Charge transfer with five strictly correlated electrons on 7 sites of a triangular lattice

A finite lattice model has five electrons, at most two per site. Along two unit vectors at 60°, the sites are A (1,0), B (2,0), C (1,1), D (2,1), E (0,2), F (2,2), G (0,3):

  A B
   C D
  E   F
   G

The Coulomb pair energy 100/r is rounded to w = 100, 58, 50, 38 at squared distances r² = 1, 3, 4, 7. A pair on one site has w = 150. For 0 ≤ x ≤ 1 the mean occupations are ρ = A 0.3, B 2 − x, C 0.4, D 2 − x, E x, F 0.3, G x. A plan is a mixture of configurations (lists of occupied sites) with these means, and V(x) is the least mean repulsion of any plan.

The pair energies are
    A   B   C   D   E   F   G
A 150 100 100  58  58  38  38
B     150 100 100  50  50  38
C         150 100 100  58  58
D             150  58 100  50
E                 150  50 100
F                     150  58
G                         150

Lower bounds. For a potential u on the sites, let c be the least of repulsion minus summed u over the 266 configurations. Averaging over a plan gives V(x) ≥ c + Σ u_i ρ_i(x), a line of slope u_E + u_G − u_B − u_D. Each u below is optimal at the stated x, and a configuration that attains c is in brackets.
1. At x = 0, u = (140, 286, 224, 316, 40, 124, 0) has c = 1016 − 1344 = −328 (ABBDD) and Σuρ = 1372.8 − 562x, so V ≥ 1044.8 − 562x.
2. At x = 1, u = (8, 92, 112, 112, 54, 12, 0) has c = 662 − 278 = 384 (ABDEF) and Σuρ = 458.8 − 150x, so V ≥ 842.8 − 150x.
3. Lines 1 and 2 cross at x ≈ 0.49, where u = (94, 220, 198, 232, 48, 74, 0) has c = 790 − 826 = −36 (ABDDE) and Σuρ = 1033.6 − 404x, so V ≥ 997.6 − 404x.
4. Lines 1 and 3 cross at x ≈ 0.30, where u = (140, 274, 224, 304, 40, 112, 0) has c = 1016 − 1296 = −280 (ABBDD) and Σuρ = 1321.2 − 538x, so V ≥ 1041.2 − 538x.
5. Lines 2 and 3 cross at x ≈ 0.61, where u = (44, 146, 154, 158, 54, 24, 0) has c = 790 − 560 = 230 (ABDDE) and Σuρ = 690 − 250x, so V ≥ 920 − 250x.
6. Lines 3 and 4 cross at x ≈ 0.33, where u = (120, 254, 224, 266, 40, 74, 0) has c = 966 − 1130 = −164 (ABCDD) and Σuρ = 1187.8 − 480x, so V ≥ 1023.8 − 480x.
7. Lines 3 and 5 cross at x ≈ 0.50, where u = (44, 146, 148, 158, 48, 24, 0) has c = 790 − 554 = 236 (ABDDE) and Σuρ = 687.6 − 256x, so V ≥ 923.6 − 256x.
8. Lines 2 and 5 cross at x ≈ 0.77, where u = (36, 120, 140, 140, 54, 12, 0) has c = 790 − 490 = 300 (ABDDE) and Σuρ = 590.4 − 206x, so V ≥ 890.4 − 206x.
9. Lines 3 and 6 cross at x ≈ 0.34, where u = (120, 246, 224, 258, 48, 74, 0) has c = 966 − 1106 = −140 (ABCDD) and Σuρ = 1155.8 − 456x, so V ≥ 1015.8 − 456x.
10. Lines 5 and 8 cross at x ≈ 0.67, where u = (42, 132, 152, 146, 54, 12, 0) has c = 742 − 472 = 270 (ABCDG) and Σuρ = 633 − 224x, so V ≥ 903 − 224x.
11. Lines 5 and 10 cross at x ≈ 0.65, where u = (44, 136, 154, 148, 54, 14, 0) has c = 742 − 482 = 260 (ABCDG) and Σuρ = 647 − 230x, so V ≥ 907 − 230x.

Upper bounds. At both ends, and wherever the highest line changes, a plan attains it:
x = 0: 0.4 BBCDD + 0.3 ABBDD + 0.3 BBDDF costs 0.4·1100 + 0.3·1016 + 0.3·1000 = 1044.8.
Lines 1 and 4, x = 3.6/24 = 0.15: 0.25 BBCDD + 0.15 ABBDD + 0.15 ABDDF + 0.15 BBCDF + 0.15 BBDDE + 0.15 BBDDG costs 0.25·1100 + 0.15·1016 + 0.15·854 + 0.15·908 + 0.15·916 + 0.15·876 = 960.5.
Lines 4 and 6, x = 17.4/58 = 0.3: 0.3 ABDDG + 0.3 BBCDF + 0.3 BBDDE + 0.1 BBCDD costs 0.3·742 + 0.3·908 + 0.3·916 + 0.1·1100 = 879.8.
Lines 6 and 9, x = 8/24 = 1/3: 1/3 BBDDE + 0.3 BBCDF + 4/15 ABDDG + 1/30 ABCDD + 1/30 BBCDG + 1/30 BCDDG costs (1/3)·916 + 0.3·908 + (4/15)·742 + (1/30)·966 + (1/30)·834 + (1/30)·846 = 863.8.
Lines 9 and 3, x = 18.2/52 = 0.35: 0.3 BBCDF + 0.3 BBDDE + 0.25 ABDDG + 0.05 ABDDE + 0.05 BBCDG + 0.05 BCDDG costs 0.3·908 + 0.3·916 + 0.25·742 + 0.05·790 + 0.05·834 + 0.05·846 = 856.2.
Lines 3 and 7, x = 74/148 = 0.5: 0.3 BBDEF + 0.2 ABDDE + 0.2 BBCDG + 0.2 BCDDG + 0.1 ABDDG costs 0.3·758 + 0.2·790 + 0.2·834 + 0.2·846 + 0.1·742 = 795.6.
Lines 7 and 5, x = 3.6/6 = 0.6: 0.3 ABDDE + 0.2 BBDEG + 0.2 BCDDG + 0.1 BBCFG + 0.1 BBDEF + 0.1 BCDFG costs 0.3·790 + 0.2·734 + 0.2·846 + 0.1·700 + 0.1·758 + 0.1·712 = 770.
Lines 5 and 11, x = 13/20 = 0.65: 0.3 ABDDE + 0.3 BBDEG + 0.2 BCDFG + 0.1 BCDDG + 0.05 BBCFG + 0.05 BCDEF costs 0.3·790 + 0.3·734 + 0.2·712 + 0.1·846 + 0.05·700 + 0.05·766 = 757.5.
Lines 11 and 10, x = 4/6 = 2/3: 1/3 BBDEG + 4/15 ABDDE + 7/30 BCDFG + 1/15 BCDDG + 1/15 BCDEF + 1/30 ABCDG costs (1/3)·734 + (4/15)·790 + (7/30)·712 + (1/15)·846 + (1/15)·766 + (1/30)·742 = 2261/3.
Lines 10 and 8, x = 12.6/18 = 0.7: 0.3 ABDDE + 0.3 BBDEG + 0.3 BCDFG + 0.1 BCDEG costs 0.3·790 + 0.3·734 + 0.3·712 + 0.1·754 = 746.2.
Lines 8 and 2, x = 47.6/56 = 0.85: 0.3 ABDEG + 0.15 BBDEG + 0.15 BCDEF + 0.15 BCDFG + 0.15 BDDEG + 0.1 BCDEG costs 0.3·650 + 0.15·734 + 0.15·766 + 0.15·712 + 0.15·754 + 0.1·754 = 715.3.
x = 1: 0.4 BCDEG + 0.3 ABDEG + 0.3 BDEFG costs 0.4·754 + 0.3·650 + 0.3·654 = 692.8.
Mixing neighbouring plans attains it in between, so V is exact throughout. Its greatest sag below its end-to-end chord is 73.2, and relative to that the largest gap was 41% with 2 lines, 22% with 3 or 4, 6.0% with 5 to 7, 0.67% with 8 or 9 and 0.11% with 10.

At a kink two potentials are optimal, so their difference stops a combination of counts n from fluctuating:
x | slope | in every optimal plan
0.15 | −562 → −538 | n(BDF) = 4
0.3 | −538 → −480 | 19n(DF) + 10n(AB) = 58
1/3 | −480 → −456 | n(E) − n(BD) = −3
0.35 | −456 → −404 | n(EFG) = 1
0.5 | −404 → −256 | 25n(EG) − 12n(BD) = −11
0.6 | −256 → −250 | n(CE) = 1
0.65 | −250 → −230 | n(BDF) = 3
2/3 | −230 → −224 | n(EG) − n(B) = 0
0.7 | −224 → −206 | 2n(BC) + n(AD) = 5
0.85 | −206 → −150 | n(EFG) = 2
For any bias b between −404 and −256, V(x) − bx is least at x = 0.5.